The spin of six strongly repelling electrons on a seven-site cluster with 13 bonds

The seven sites have one orbital each, and the 13 bonds are 1–2–…–7, 1–4, 1–7, 2–4, 2–7, 3–7, 4–6 and 5–7. The Hamiltonian is H = −t Σ hᵢⱼ + U Σ nᵢ↑nᵢ↓, where hᵢⱼ = Σσ (c†ᵢσ cⱼσ + h.c.) hops along a bond. Here t = 1, so energies are in units of t.

This finite Hubbard model holds six electrons, and E(S) is its lowest energy with total spin S. Which spin does the ground state have at large U, and from which U on can that be proved?

Each U that suffices for the proof is rounded up, as are bounds marked ≤. Ratios come from the printed numbers.

The one-electron levels are −3.8415, −1.1640, 0 (twice), 1, 1.3448 and 2.6607. The fully polarized state fills the lowest six, for an energy of −2.6607 at any U. There is one hole, and the product of the matrix elements −t is negative around the loop through sites 1, 2 and 4, so Nagaoka's sign condition fails. Let T be the hopping, P project on states with no doubly occupied site, and Q = 1 − P. At U = ∞ only PTP is left.

S | multiplets in P | in Q | lowest of T | lowest of PTP
0 | 35 | 455 | −10.0110 | −3.1284
1 | 63 | 525 | −10.0110 | −3.2847
2 | 35 | 105 | −7.8470 | −3.1073
3 | 7 | 0 | −2.6607 | −2.6607

The triplet wins at U = ∞, and since that state feels no repulsion, its energy E* ≈ −3.2847 is an upper bound at every U. For another spin, let γ be the height of PTP above E*, and κ the depth of T below E*, so that Q(H − E*)Q ≥ U − κ. With B = QTP, the Schur complement shows that this spin lies above E* once U > κ + ‖B(PTP − E*)⁻¹B†‖, and more crudely once U > κ + ‖B‖²/γ. For S = 0 the crude value is about 6.7263 + 27.77/0.1563. Keeping all of QHQ gives the exact U at which the spin passes E*. Each value is rounded up and verified (0.09 s in all), and covers every larger U. S = 3 has no states in Q, and stays above E*.

S | κ | γ | ‖B‖² | U that suffices: crude | with the resolvent | with all of QHQ
0 | 6.7263 | 0.1563 | 27.77 | 185 | 178 | 170
2 | 4.5623 | 0.1774 | 18.00 | 107 | 84.4 | 78.8

So the ground state is a triplet for every U ≥ 170. The crude test asks for 1.09 times that, and the resolvent for 1.05 times. The triplet's own energy is lower at finite U, and an upper bound found at one U holds for all smaller U. Using it in place of E* extends the proof a step at a time.

from U | E(1) ≤ | first other spin to reach it | proved down to U
170 | −3.4156 | 0 | 91.8
91.8 | −3.5262 | 0 | 65.9
65.9 | −3.6199 | 0 | 53.1
53.1 | −3.6994 | 0 | 45.5
45.5 | −3.7673 | 0 | 40.5
40.5 | −3.8255 | 0 | 37
37 | −3.8753 | 0 | 34.4
34.4 | −3.9187 | 0 | 32.4

Together these prove S = 1 for all U ≥ 32.4, where we stop. Uncertified values of E(S) − E*, for the spins that depend on U, are:

U | S = 0 | S = 1 | S = 2
5 | −3.376 | −3.297 | −2.102
10 | −2.064 | −1.983 | −1.139
20 | −1.079 | −1.065 | −0.509
50 | −0.364 | −0.440 | −0.101
100 | −0.107 | −0.222 | 0.038
200 | 0.024 | −0.111 | 0.107
500 | 0.103 | −0.045 | 0.149

Other electron numbers N < 7 go the same way.

N | E* | other S | κ | γ | ‖B‖² | U with the resolvent | with all of QHQ
2 | −6.3901 (S = 0) | 1 | −1.3846 | 1.3846 | 0.00 | 0 | 0
3 | −6.7037 (S = 1/2) | 3/2 | −1.6982 | 1.6982 | 0.00 | 0 | 0
4 | −6.0753 (S = 0) | 1 | 2.7717 | 0.1774 | 18.95 | 86.6 | 80.7
4 | the same | 2 | −1.0698 | 1.0698 | 0.00 | 0 | 0
5 | −4.8109 (S = 1/2) | 3/2 | 4.0361 | 0.3178 | 18.71 | 52.2 | 47.1
5 | the same | 5/2 | −0.8054 | 0.8054 | 0.00 | 0 | 0